Casimir inequalities for a spin-(1, ½) Heisenberg strip with two sites, one triangle and one square per cell

Each cell n ∈ ℤ has spins aₙ and bₙ of lengths 1 and ½ (ħ = 1), and

H = Σₙ [2 (aₙ·bₙ + bₙ·aₙ₊₂ + bₙ·bₙ₊₂) − 3 aₙ·aₙ₊₁].

Bound the ground-state energy per cell, e, in exact rationals by adding angular momenta.

Bounds and percentage ranges are rounded outwards (lower ends down, upper ends up), but a fraction's decimal after ≈ is rounded to the nearest. The gap and percentages come from the printed bounds.

Averaged over n, let x = ⟨aₙ·bₙ + bₙ·aₙ₊₂⟩/2, y = ⟨aₙ·aₙ₊₁⟩ and z = ⟨bₙ·bₙ₊₂⟩, so that e = 4x − 3y + 2z. A block here is two groups of spins, with one coupling inside each and one between them. The pairs in a group of total length A add up to [A(A + 1) − Σs(s + 1)]/2, and groups of lengths A ≥ B have a scalar product in [−B(A + 1), AB]. A block's lowest level, averaged over its images under the lattice's symmetries, is a linear inequality on the means, and a linear program combines these.

Single bonds give x ≥ −1, y ≤ 1 and z ≥ −3/4, so e ≥ −4 − 3 − 3/2 = −17/2 = −8.5.

Blocks of three spins:
- b₁·(a₁ + a₃) ≥ −½×(2 + 1), so x ≥ −3/4 (the last optimum had −1).
- With b₁ + b₃ of length 0 or 1, a₃·(b₁ + b₃) + 2 b₁·b₃ is at least 0 − 3/2 = −3/2 or −2 + 1/2 = −3/2, so x + z ≥ −3/4 (was −7/4).
Then e = 2x + 2(x + z) − 3y ≥ −3/2 − 3/2 − 3 = −6. An optimal point is x = −3/4, y = 1, z = 0. Such blocks of four, five or six gain nothing in x, y and z alone.

Bring in the uncoupled p = ⟨aₙ·aₙ₊₂⟩ and q = ⟨aₙ·bₙ₊₂ + bₙ·aₙ₊₄⟩/2, which must cancel in the end:
- With a₁ + a₃ + b₃ of length ½, 3/2 or 5/2, 5 b₁·(a₁ + a₃ + b₃) + a₁·a₃ + a₁·b₃ + a₃·b₃ is at least −15/4 − 2 = −23/4, −25/4 − 1/2 = −27/4 or −35/4 + 2 = −27/4, so 11x + 5z + p + q ≥ −27/4.
- With b₁ + b₃ of length 0 or 1, (b₁ + b₃)·(a₁ + a₃ + a₅) + 4 b₁·b₃ is at least 0 − 3 = −3 or −4 + 1 = −3, so 2x + 2z + q ≥ −3/2.
- With a₃ + b₃ of length ½ or 3/2, −3 a₁·(a₃ + b₃) + 2 a₃·b₃ is at least −3/2 − 2 = −7/2 or −9/2 + 1 = −7/2, so 2x − 3p − 3q ≥ −7/2.
- With a₁ + a₃ of length 0, 1 or 2, −2 a₂·(a₁ + a₃) + a₁·a₃ is at least 0 − 2 = −2, −2 − 1 = −3 or −4 + 1 = −3, so −4y + p ≥ −3.
Then e = (4/15)(11x + 5z + p + q) + (1/3)(2x + 2z + q) + (1/5)(2x − 3p − 3q) − (5/3)y + (1/3)(−4y + p) ≥ −9/5 − 1/2 − 7/10 − 5/3 − 1 = −17/3 ≈ −5.6667. An optimal point is x = −3/4, y = 1, z = 1/6, p = 1, q = −1/3.

All two-group blocks of up to six among nine consecutive spins (ordered a₁, b₁, a₂, …), with 13 unknowns, give e ≥ −5.5968 from 11 inequalities, a separate certificate that is not printed. The uncoupled p and q were picked with hindsight, by trying subsets of the means in this program's certificate.

From above, take products of blocks in which two groups at full length are coupled to their least total spin. The projection theorem gives the moments, and a bond between blocks has their product. Periods of 1, 2, 3 and 4 cells were searched.
- Single spins, repeated every cell: point a₁ up and b₁ down. Then x = −1/2, y = 1 and z = 1/4, so e ≤ −9/2 = −4.5.
- Pairs: nothing lower was found.
- Up to four spins, repeated every three cells: couple a₁ + a₂ + a₃ (spin 3) with b₁ to total spin 5/2, pointing up, so that, for example, ⟨a₁·b₁⟩ = −2/3, ⟨aᶻ₁⟩ = 20/21 and ⟨bᶻ₁⟩ = −5/14; point b₂, b₃ down. Then x = (−2×2/3 − 4×10/21)/6 = −34/63, y = (2×1 + 400/441)/3 = 1282/1323 and z = (2×5/28 + 1/4)/3 = 17/84, so e ≤ −4111/882 ≈ −4.6610.

Numerically, locally translation-invariant density matrices on 9 spins certify e ≥ −5.191 (2 s for the best cluster tried), and a matrix-product state of bond dimension 32 certifies e ≤ −5.116 (0.6 s). The gap between the rational bounds −5.5968 (from all two-group blocks) and −4111/882 is 0.936, about 18% of |e| ≈ 5.116. By the numerical bounds, the rational lower bound's own error is 43 to 52% of that gap.

The matrix-product state has x = −0.676, y = 0.938, z = 0.201, p = 0.902 and q = −0.365 (uncertified). Its excess over −17/3 is the sum of each inequality's slack times its multiplier:

inequality | slack | multiplier | product
11x + 5z + p + q ≥ −27/4 | 0.856 | 4/15 | 0.228
2x + 2z + q ≥ −3/2 | 0.185 | 1/3 | 0.062
2x − 3p − 3q ≥ −7/2 | 0.537 | 1/5 | 0.107
y ≤ 1 | 0.062 | 5/3 | 0.103
−4y + p ≥ −3 | 0.150 | 1/3 | 0.050

These products, from the rounded means, add up to 0.550.